Moment hierarchy for the spin-1/2 XYZ model in a field on the Lieb lattice, η = 0.8, Δ = −0.3, h = 0.4

Spins 1/2 with Pauli matrices X, Y, Z sit on the infinite Lieb lattice (a square lattice with an extra site on every bond). Its 2D cell has three sites (A, B1, B2), and B1(0,1) is B1 shifted by (0,1) cells. Each cell's four bonds are equivalent, with J = 1: A–B1, A–B1(0,1), A–B2, A–B2(1,0).
H = Σ J (XᵢXⱼ + η YᵢYⱼ + Δ ZᵢZⱼ) − h Σ Zᵢ counts each bond once, with η = 0.8, Δ = −0.3 and h = 0.4. Bound the ground-state energy per site, e.

Bounds and proved ranges are rounded outwards (lower ends down, upper ends up). Gaps and percentages come from the printed numbers.

Let x be the mean of ⟨XX⟩ over the bonds, y that of ⟨YY⟩ over the bonds, z that of ⟨ZZ⟩ over the bonds and m(A), m(B) those of ⟨Z⟩ over each letter's sites. Then e = (4/3)x + (16/15)y − 0.4 z − (2/15)m(A) − (4/15)m(B). Squares give a first bound. Products are symmetrized, so that anticommuting strings cancel, and a string outside H is bounded by ±1.
Call A site 0 and B1, B2, B1(0,1), B2(1,0) sites 1 to 4, with T₁ = X₀X₁+X₀X₂+X₀X₃+X₀X₄, T₂ = Y₀Y₁+Y₀Y₂+Y₀Y₃+Y₀Y₄, T₃ = Z₀Z₁+Z₀Z₂+Z₀Z₃+Z₀Z₄ and T₄ = Z₀. For V = −4.22 − 0.77 T₁ − 0.6 T₂ − 0.1 T₃ + T₄,
  0 ≤ V² = 17.8084 + 6.4988 T₁ + 5.064 T₂ + 0.844 T₃ − 8.44 T₄ + 0.5929 T₁² + 0.924 T₁T₂ + 0.154 T₁T₃ − 1.54 T₁T₄ + 0.36 T₂² + 0.12 T₂T₃ − 1.2 T₂T₄ + 0.01 T₃² − 0.2 T₃T₄ + T₄².
On average T₁ = 4x, T₂ = 4y, T₃ = 4z, T₄ = m(A), T₁² ≤ 16, T₁T₂ = −4z, T₁T₃ = −4y, T₁T₄ = 0, T₂² ≤ 16, T₂T₃ = −4x, T₂T₄ = 0, T₃² ≤ 16, T₃T₄ = 4m(B) and T₄² = 1, so 25.5152 x + 19.64 y − 0.32 z − 8.44 m(A) − 0.8 m(B) ≥ −34.2148.
Call B1 site 0 and A, A(0,−1) sites 1 to 2, with T₁ = X₀X₁+X₀X₂, T₂ = Y₀Y₁+Y₀Y₂, T₃ = Z₀Z₁+Z₀Z₂ and T₄ = Z₀. For V = 2.64 + T₁ + 0.79 T₂ − 0.22 T₃ − 0.66 T₄,
  0 ≤ V² = 6.9696 + 5.28 T₁ + 4.1712 T₂ − 1.1616 T₃ − 3.4848 T₄ + T₁² + 1.58 T₁T₂ − 0.44 T₁T₃ − 1.32 T₁T₄ + 0.6241 T₂² − 0.3476 T₂T₃ − 1.0428 T₂T₄ + 0.0484 T₃² + 0.2904 T₃T₄ + 0.4356 T₄².
On average T₁ = 2x, T₂ = 2y, T₃ = 2z, T₄ = m(B), T₁² ≤ 4, T₁T₂ = −2z, T₁T₃ = −2y, T₁T₄ = 0, T₂² ≤ 4, T₂T₃ = −2x, T₂T₄ = 0, T₃² ≤ 4, T₃T₄ = 2m(A) and T₄² = 1, so 11.2552 x + 9.2224 y − 5.4832 z + 0.5808 m(A) − 3.4848 m(B) ≥ −14.0952.
Multiplying by 0.02061 and 0.07175 and adding gives e ≥ −1.7165 + R, with the remainder R = −0.0001 x + 0.00018 y + 0.00002 z − 0.00106 m(A) − 0.00015 m(B) (rounded away from zero). Since x ≤ 1, y ≥ −1, z ≥ −1, m(A) ≤ 1 and m(B) ≤ 1, R ≥ −0.00151. So e ≥ −1.7181.

Any state bounds e from above. These repeat a unit along the given cell vectors, perhaps with commuting or disjoint gates on top, so that interval arithmetic can evaluate them on the infinite lattice.
optimized unit | repeated by | e ≤
three unentangled spins | (1,0) (0,1) | −1.3785
three spins with 4 commuting gates exp(−iθSᶻSᶻ), one a bond, in local axes | (1,0) (0,1) | −1.4160
one 12-site cluster | (2,0) (0,2) | −1.4095
one 12-site cluster joined by three 4-site gates | (2,0) (1,−2) | −1.4207

The matrix ⟨P†Q⟩ over any list of operators is positive semidefinite in every state. A ground state averaged over symmetries keeps its energy, so entries can be equated under translations and 8 point operations, and many vanish or coincide by spin symmetries and time reversal. Optimizing over the remaining entries, or moments, is a semidefinite program, whose dual certificate is verified in interval arithmetic. Lists are centred on A and B1, with 1 included, and reach is the sum of an operator's sites' distances from the centre, in bonds. For example, with A, B1, B2, B1(0,1) as sites 0 to 3, the matrix's real part includes
P \ Q | X₀ | X₁ | X₂ | iZ₀Y₂ | iZ₀Y₃
X₀ | 1 | x | x | y | y
X₁ | x | 1 | ⟨X₁X₂⟩ | 0 | 0
X₂ | x | ⟨X₁X₂⟩ | 1 | −z | 0
iZ₀Y₂ | y | 0 | −z | 1 | ⟨Y₂Y₃⟩
iZ₀Y₃ | y | 0 | 0 | ⟨Y₂Y₃⟩ | 1

rung | operators added (how many at each centre) | moments | e ≥ | relative gap to −1.4207 | uncertified x, y, z, m(A), m(B) | seconds
1 | X, Y, Z to reach 1 (15+9); H's own bond strings to reach 1 (12+6) | 23 | −1.4866 | 4.6% | −0.83, −0.32, −0.17, 0.13, 0.30 | <0.1
2 | X, Y, Z to reach 3 (63+45); H's own bond strings to reach 3 (24+24) | 191 | −1.4866 | 4.6% | −0.83, −0.32, −0.17, 0.13, 0.30 | 0.1
3 | other Pauli strings on bonds to reach 3 (48+48) | 350 | −1.4392 | 1.3% | −0.88, −0.22, −0.13, 0.13, 0.24 | 0.2
4 | products of spins two steps apart to reach 2 (90+63) | 741 | −1.4310 | 0.72% | −0.89, −0.19, −0.11, 0.14, 0.24 | 0.8
5 | three-spin products to reach 3 (270+189) | 1393 | −1.4269 | 0.44% | −0.89, −0.18, −0.10, 0.14, 0.24 | 6
6 | X, Y, Z to reach 6 (183+195); H's own bond strings to reach 7 (96+96); other Pauli strings on bonds to reach 7 (192+192) | 6885 | −1.4240 | 0.23% | −0.91, −0.16, −0.09, 0.14, 0.24 | 110
Three-spin products live on connected triples.

Starting from rung 5's −1.4269, each group of operators is either dropped or extended by one shell, and the extensions' gains were used to choose rung 6:
operators | e ≥ if dropped | next reach (how many) | moments | e ≥ if extended
X, Y, Z | −1.4313 | 4 (87+93) | 1937 | −1.4256
H's own bond strings | −1.4270 | 5 (60+42) | 1969 | −1.4267
other Pauli strings on bonds | −1.4278 | 5 (120+84) | 2337 | −1.4252
products of spins two steps apart | −1.4276 | not run | – | –
three-spin products | −1.4310 | not run | – | –
Dropping X, Y, Z costs most, 0.0044 or 71% of that rung's gap. Of the extensions that were run, that of other Pauli strings on bonds gains most, 0.0017 or 27% of that rung's gap. Adding other Pauli strings on bonds gained 0.0474 at first, but only 0.0009 of that is lost by dropping them now.

Rung 6 raises the −1.7181 worked out above to −1.4240, with a separate certificate that isn't printed. So −1.4240 ≤ e ≤ −1.4207, which is 0.0422 to 0.0455 below the unentangled state's −1.3785. Diagonalizing 12 sites with periods (2,0) (0,2) gives an uncertified −1.4275, which the lower bound rules out for the infinite lattice. Minimizing and maximizing a mean under rung 5 and e ≤ −1.4207 bounds it too.
symmetry-averaged mean | rung 6, uncertified | best trial state | proved range
x | −0.907 | −0.918 | −0.945 to −0.820
y | −0.159 | −0.141 | −0.270 to −0.107
z | −0.093 | −0.086 | not run
m(A) | 0.144 | 0.144 | not run
m(B) | 0.238 | 0.235 | 0.138 to 0.335
XX on A–A(1,0) (2 steps) | 0.892 | not run | 0.778 to 0.943
XX on A–B1(1,0) (3 steps) | −0.889 | not run | −0.936 to −0.778
XX on A–B1(0,−1) (3 steps) | −0.889 | not run | −0.937 to −0.773
XX on A–A(1,1) (4 steps) | 0.891 | not run | not run
XX on A–A(2,0) (4 steps) | 0.890 | not run | not run

At other values of h, rung 5 and a state with commuting gates, its repeating unit and angles chosen afresh for each row, give these bounds, beside some of the rung's uncertified means:
h | e ≥ | e ≤ | relative gap | m(A) | m(B) | XX on A–A(1,0)
0 | −1.3855 | −1.3754 | 0.73% | 0.00 | 0.00 | 0.89
0.2 | −1.3960 | −1.3856 | 0.75% | 0.07 | 0.12 | 0.89
0.6 | −1.4781 | −1.4665 | 0.79% | 0.22 | 0.35 | 0.85
0.8 | −1.5490 | −1.5372 | 0.77% | 0.30 | 0.45 | 0.82
1.2 | −1.7492 | −1.7396 | 0.55% | 0.51 | 0.65 | 0.68